The Hartree–Fock weight in triplet TiH₂, from energy moments

TiH₂ lies in the yz plane, with z pointing from Ti along the bisector of its two equal bonds. It has Ti–H = 1.76 Å and ∠HTiH = 126°. Ĥ is the Coulomb Hamiltonian of 6 electrons (18 more are frozen) in 8 orbitals: 6a₁² 3b₂² 7a₁¹ 8a₁¹ of Hartree–Fock (ROHF) in def2-TZVP, and the 4 virtual combinations closest to the MINAO space. Its rounded integrals define a finite-basis problem, not the continuum one. Energies are in mEh, with totals counted from E(ROHF) = −849.517 Eh. The spin-averaged Fock levels are 6a₁ −403 (63% on H), 3b₂ −357 (89% on H), 7a₁ −87 (100% on Ti), 8a₁ −79 (100% on Ti), 3b₁ 194 (100% on Ti), 1a₂ 197 (100% on Ti), 9a₁ 225 (65% on Ti) and 4b₂ 233 (90% on Ti). Percentages are uncertified weights of orbitals on sets of like atoms and, below, of vectors in excitations i → a of the ROHF determinant (only the largest are listed).

ψ is the lowest of 366 ³A₁ states (in C₂v), with energy E₀. Bound w = |⟨Φ|ψ⟩|², for the ROHF determinant Φ, from its Lanczos coefficients a_k (diagonal) and b_k, which encode its energy moments, and a sharp floor under the second level. Bounds are rounded outwards. Widths are taken from the printed bounds; other table entries, intermediate steps and diagnostics use unrounded values.

As exceptions, (V/D)², the share of the variance and the share of the slack come from the printed numbers.

The second ³A₁ level (70% 3b₂ 7a₁ → 3b₁ 1a₂), rounded down, is β = 156. A verified Cholesky factorization of Ĥ − β plus a rank-one term proves that only ψ lies below it (this step needs the whole matrix, and is not timed below). So w is Φ's whole weight below 156. These are the heaviest excitations in ψ, each with the norm V and mean energy D of its part of ĤΦ, and the first-order weight (V/D)² (all uncertified):
excitation | coupling V | energy D | (V/D)² | weight in ψ
6a₁ → 9a₁ | 25 | 381 | 0.0043 | 0.0058
3b₂ 8a₁ → 9a₁ 4b₂ | 26 | 413 | 0.0040 | 0.0046
3b₂ → 4b₂ | 9 | 293 | 0.00094 | 0.0045
3b₂² → 9a₁² | 53 | 746 | 0.0050 | 0.0040
6a₁ 3b₂ → 9a₁ 4b₂ | 43 | 922 | 0.0022 | 0.0033

Their V² make up 59% of the variance, b₁² = 101.54². With a₁ = 0, Cantelli's inequality gives w ≥ 156²/(156² + 101.54²) ≈ 0.702. Next, a₂ = 853.28, so the Ritz values are 426.64 ∓ √(426.64² + 101.54²) = −11.92 and 865.20. As E₀ is below the first, averaging (Ĥ − 865.20)² in Φ gives w ≤ (101.54² + 865.20²)/877.12² ≈ 0.987 (Gauss). For the other side, the pivots of the Lanczos matrix minus β start from d₁ = −156, with d₂ = 853.28 − 156 + 101.54²/156 = 763.4. Closing the chain with a* = β + b₂²/d₂ = 156 + 310.67²/763.4 = 282.4 makes β an eigenvalue, with the levels −18.7, 156 and 998.4 (Gauss–Radau) and the lowest eigenvector (1, −0.1841, 0.1900). No spectrum with these moments has less weight below β (Chebyshev–Markov–Stieltjes), so w ≥ 1/(1 + 0.1841² + 0.1900²) ≈ 0.934.

Repeating this for 10 steps (1 ms to find a_k and b_k), the lowest levels also enclose E₀ (Lehmann, Ritz). The last column uses the uncertified w = 0.96751:
k | a_k | b_k | d_k | a* | E₀ ≥ | E₀ ≤ | w ≥ | w ≤ | width/(1 − w)
1 | 0 | 102 | −156 | 90 | −66.1 | 0 | 0.702 | 1 | 9.2
2 | 853 | 311 | 763 | 282 | −18.7 | −11.9 | 0.934 | 0.987 | 1.6
3 | 764 | 545 | 482 | 773 | −16.4 | −13.8 | 0.953 | 0.979 | 0.80
4 | 1549 | 641 | 776 | 685 | −15.49 | −14.64 | 0.962 | 0.974 | 0.37
5 | 1307 | 652 | 622 | 841 | −15.26 | −14.93 | 0.9655 | 0.9705 | 0.15
6 | 1511 | 764 | 670 | 1028 | −15.19 | −15.06 | 0.9665 | 0.9689 | 0.074
7 | 1712 | 734 | 684 | 944 | −15.165 | −15.115 | 0.9669 | 0.9681 | 0.037
8 | 1768 | 544 | 825 | 515 | −15.148 | −15.133 | 0.96732 | 0.96766 | 0.010
9 | 1185 | 578 | 670 | 654 | −15.1427 | −15.1382 | 0.96744 | 0.96757 | 0.0040
10 | 1589 | 843 | 935 | 917 | −15.1412 | −15.1393 | 0.967483 | 0.967536 | 0.0016

At k = 3, 56% of the slack is in the lower bound, whose spectrum puts 0.035 at 156. The true second level has 0.0022, and the heaviest excited levels have 0.0022 at 156 (70% 3b₂ 7a₁ → 3b₁ 1a₂), 0.0079 at 183 (20% 3b₂ 7a₁ → 3b₁ 1a₂) and 0.0032 at 186 (36% 3b₂ 7a₁ → 3b₁ 1a₂), uncertified. Lowering β to 70 or 19 would leave w ≥ 0.894 or 0.626. Knowing E₀ = −15.14 would give Eckart's w ≥ 156/171.14 ≈ 0.911, and Gordon's w ≤ 1/(1 + (15.14/101.54)²) ≈ 0.979, and then [0.9609, 0.9706] at k = 2, [0.9652, 0.9688] at k = 3 and [0.9667, 0.9680] at k = 4.

Varying Ti–H, with new orbitals each time:
Ti–H | b₁ | a₂ | b₂ | β | w ≥ (Cantelli) | w at k = 2 | w later | heaviest excitation
1.50 Å | 124 | 925 | 344 | 158 | 0.620 | [0.911, 0.984] | [0.9620, 0.9644] at k = 6 | 0.64% 6a₁ → 9a₁
1.76 Å | 102 | 853 | 311 | 156 | 0.702 | [0.934, 0.987] | [0.9655, 0.9705] at k = 5 | 0.58% 6a₁ → 9a₁
1.90 Å | 95 | 809 | 280 | 151 | 0.714 | [0.941, 0.987] | [0.9673, 0.9720] at k = 5 | 0.59% 6a₁ → 9a₁
2.10 Å | 91 | 736 | 240 | 140 | 0.703 | [0.942, 0.986] | [0.9671, 0.9718] at k = 5 | 0.73% 3b₂² → 9a₁²